A donor in a parabolic wire and a parallel magnetic field

The confinement has ω_x = 0.1 and ω_y = 0.5, and B = 0.5 lies along z. In effective atomic units and without spin, H = ½(p + A)² + 0.005x² + 0.125y² − 1/r, with A = (−(5/12)y, (1/12)x, 0). Enclose E, the lowest level with even parity under (x, y) → (−x, −y) and even parity under z → −z, in the 3D continuum.

Bounds, including intermediate ones, are rounded outwards (lower ones down, upper ones up), and each ε up to which W ≥ 0 is proved is rounded down. Gaps and percentages come from the printed numbers.

Expanded, H = H₀ − 1/r with H₀ = ½p² + (61/7200)x² + (61/288)y² + (1/12)x p_y − (5/12)y p_x. Its normal modes have Ω⁴ − 0.51Ω² + 0.0025 = 0, or Ω = 0.07036 and 0.7107, and motion along z is free. So its spectrum in the sector starts at E₀ ≈ 0.3905.

By the diamagnetic inequality, 0.46(p + A)² − 1/r ≥ −0.5/0.92. The rest of H is at least 0.0871, so E ≥ −0.4564. Giving 0.29p² to the attraction puts its level n = 1 at −0.5/0.58. Then H₀ − 0.29p² has Ω⁴ − 0.25448Ω² + 7.4151e-7 = 0, or Ω = 0.0017070 and 0.50446, so it's at least 0.2530. Together, E ≥ −0.6091. From above, the trial function e^(−λr) with nℓ, m = 1s, 0 has ⟨H⟩ ≈ 0.5λ² − λ + 0.2203/λ², and λ = 1.2 gives E ≤ −0.3270.

To prove E ≥ ε, show that H − ε has no negative eigenvalue. For a share t of the kinetic energy, write H − ε = [t(p² + λ²)/2 − 1/r] + W. The bracket is diagonal in the Sturmians, which are Coulomb functions with the common exponent λ and ⟨1/r⟩ = 1. Its entries are tλn − 1, with n = radial nodes + ℓ + 1, so only the first few are negative. If W ≥ 0, then W ≥ WP(PWP)⁻¹PW for any projector P (Aronszajn), and with P on a few Sturmians that leaves a finite matrix. For one function φ, with w = ⟨s, Wφ⟩ on each Sturmian s, the determinant changes sign, so that one negative eigenvalue is lifted, if ⟨φ, Wφ⟩ + Σw²/(tλn − 1) < 0. Sturmians left out of a table have w = 0.

Take t = 0.568, λ = 1.5 and ε = −0.384. Then H₀ − 0.284p² has Ω⁴ − 0.259764Ω² + 3.52605e-6 = 0, or Ω = 0.0036844 and 0.50966, so it's at least 0.25667. That is at least ε + tλ²/2 = 0.255, so W ≥ 0. For the single Sturmian φ with nℓ, m = 1s, 0,
  Wφ = [0.648/r − 0.741 + (61/7200)x² + (61/288)y² + (1/12)x p_y − (5/12)y p_x]φ.
The table has each operator's element between s and φ at λ = 1. By scaling, w is their sum with the weights −0.741/1.5 = −0.494, (61/7200)/1.5³ ≈ 0.0025103, (61/288)/1.5³ ≈ 0.062757, (1/12)/1.5 ≈ 0.055556 and (−5/12)/1.5 ≈ −0.27778, plus 0.648 for s = φ.
s (nℓ, m) | overlap | x² | y² | x p_y | y p_x | w | tλn − 1 | w²/(tλn − 1)
1s, 0 | 1 | 1 | 1 | 0 | 0 | 0.2193 | −0.148 | −0.3249
2s, 0 | −√2/2 | −3√2/2 | −3√2/2 | 0 | 0 | 0.2109 | 0.704 | 0.06318
3s, 0 | 0 | √3 | √3 | 0 | 0 | 0.1130 | 1.556 | 0.008206
3d, 2 | 0 | 3/2 | −3/2 | 1/2 | 1/2 | −0.2015 | 1.556 | 0.02609
3d, 0 | 0 | −√6/2 | −√6/2 | 0 | 0 | −0.07994 | 1.556 | 0.004107
3d, −2 | 0 | 3/2 | −3/2 | −1/2 | −1/2 | 0.02074 | 1.556 | 2.8e-4
4s, 0 | 0 | −1/2 | −1/2 | 0 | 0 | −0.03263 | 2.408 | 4.4e-4
4d, 2 | 0 | −√6/4 | √6/4 | 0 | 0 | 0.03689 | 2.408 | 5.7e-4
4d, 0 | 0 | 1/2 | 1/2 | 0 | 0 | 0.03263 | 2.408 | 4.4e-4
4d, −2 | 0 | −√6/4 | √6/4 | 0 | 0 | 0.03689 | 2.408 | 5.7e-4
The last column and ⟨φ, Wφ⟩ = 0.2193 add up to −0.0017 < 0. That lifts the bracket's only negative entry, so E ≥ −0.384.

Now P takes all Sturmians with n ≤ N. The upper bound is Rayleigh–Ritz's in the same shells, with its own λ, and both are checked in interval arithmetic.
N | functions | λ | t | lower | upper | gap/binding | seconds, given λ
1 | 1 | 1.5 | 0.568 | −0.383 | −0.327 | 0.074 | 0.03
2 | 2 | 1.5 | 0.568 | −0.383 | −0.339 | 0.058 | 0.03
3 | 6 | 1.5 | 0.559 | −0.3708 | −0.3647 | 0.0080 | 0.03
5 | 19 | 1.5 | 0.558 | −0.36890 | −0.36786 | 0.0014 | 0.04
7 | 44 | 2 | 0.34 | −0.368307 | −0.368210 | 1.3e-4 | 0.03
10 | 110 | 2.5 | 0.22 | −0.3682468 | −0.3682404 | 8.4e-6 | 0.07
14 | 280 | 2.5 | 0.22 | −0.368241983 | −0.368241894 | 1.2e-7 | 0.5
With E₀ ≈ 0.3905124838, the binding energy obeys 0.758754377 ≤ E₀ − E ≤ 0.758754467, and relative gaps use its lower end. The earlier lower bounds fall short of the best upper one by 12% (diamagnetic inequality), 32% (shared kinetic energy) and 2.1% (one-function projection).

Perturbation theory from −1/2 adds 0.2203 at first order, and −0.1739 (ℓ = 0) and −0.1716 (ℓ = 2) at second order. Its total, −0.625, is below the best lower bound by 34% of the binding energy.

Keeping only the lowest angular momenta, at N = 7 and the same λ, with t searched afresh:
max ℓ | its weight in ψ at N = 14 (uncertified) | lower | upper
0 | 0.9831 | −0.386 | −0.341
2 | 0.0163 | −0.3700 | −0.3666
4 | 6.0e-4 | −0.36846 | −0.36810

At N = 7 and λ = 2, a small t leaves more Sturmians with tλn < 1, and a large t makes W ≥ 0 fail sooner:
t | 1/(tλ) | W ≥ 0 is proved up to ε = | lower
0.03 | 16.7 | 0.3246 | none found
0.09 | 5.56 | 0.1925 | −0.3694
0.2 | 2.50 | −0.0508 | −0.36844
0.34 | 1.47 | −0.3628 | −0.368307
0.46 | 1.09 | −0.6331 | −0.634

The best Ritz function's moments (uncertified), with the first trial's in brackets, are ⟨1/r⟩ ≈ 1.16 (1.20), ⟨x²⟩ ≈ 0.701 (0.694), ⟨y²⟩ ≈ 0.516 (0.694), ⟨z²⟩ ≈ 0.788 (0.694) and ⟨L_z⟩ ≈ 0.0232 (0).

Other levels, bounded the same way:
sector | level | lower | upper | level − E ≥ | ≤
even m, odd in z | 1 | 0.15799 | 0.15852 | 0.52623 | 0.52677
odd m, even in z | 1 | 0.11514 | 0.11518 | 0.48338 | 0.48343
odd m, odd in z | 1 | 0.2963 | 0.3000 | 0.6645 | 0.6683

The sector's lowest level of H + gy² is concave in g, and its slope is the mean ⟨y²⟩. So the chords between lower bounds at ±g and E ≤ −0.368241894 enclose that mean.
g | lower at g | lower at −g | mean ≥ | ≤
0.002 | −0.367212373 | −0.369275310 | 0.5147 | 0.5168
0.0001 | −0.368190415 | −0.368293561 | 0.5147 | 0.5167
0.00002 | −0.368231669 | −0.368252298 | 0.5112 | 0.5202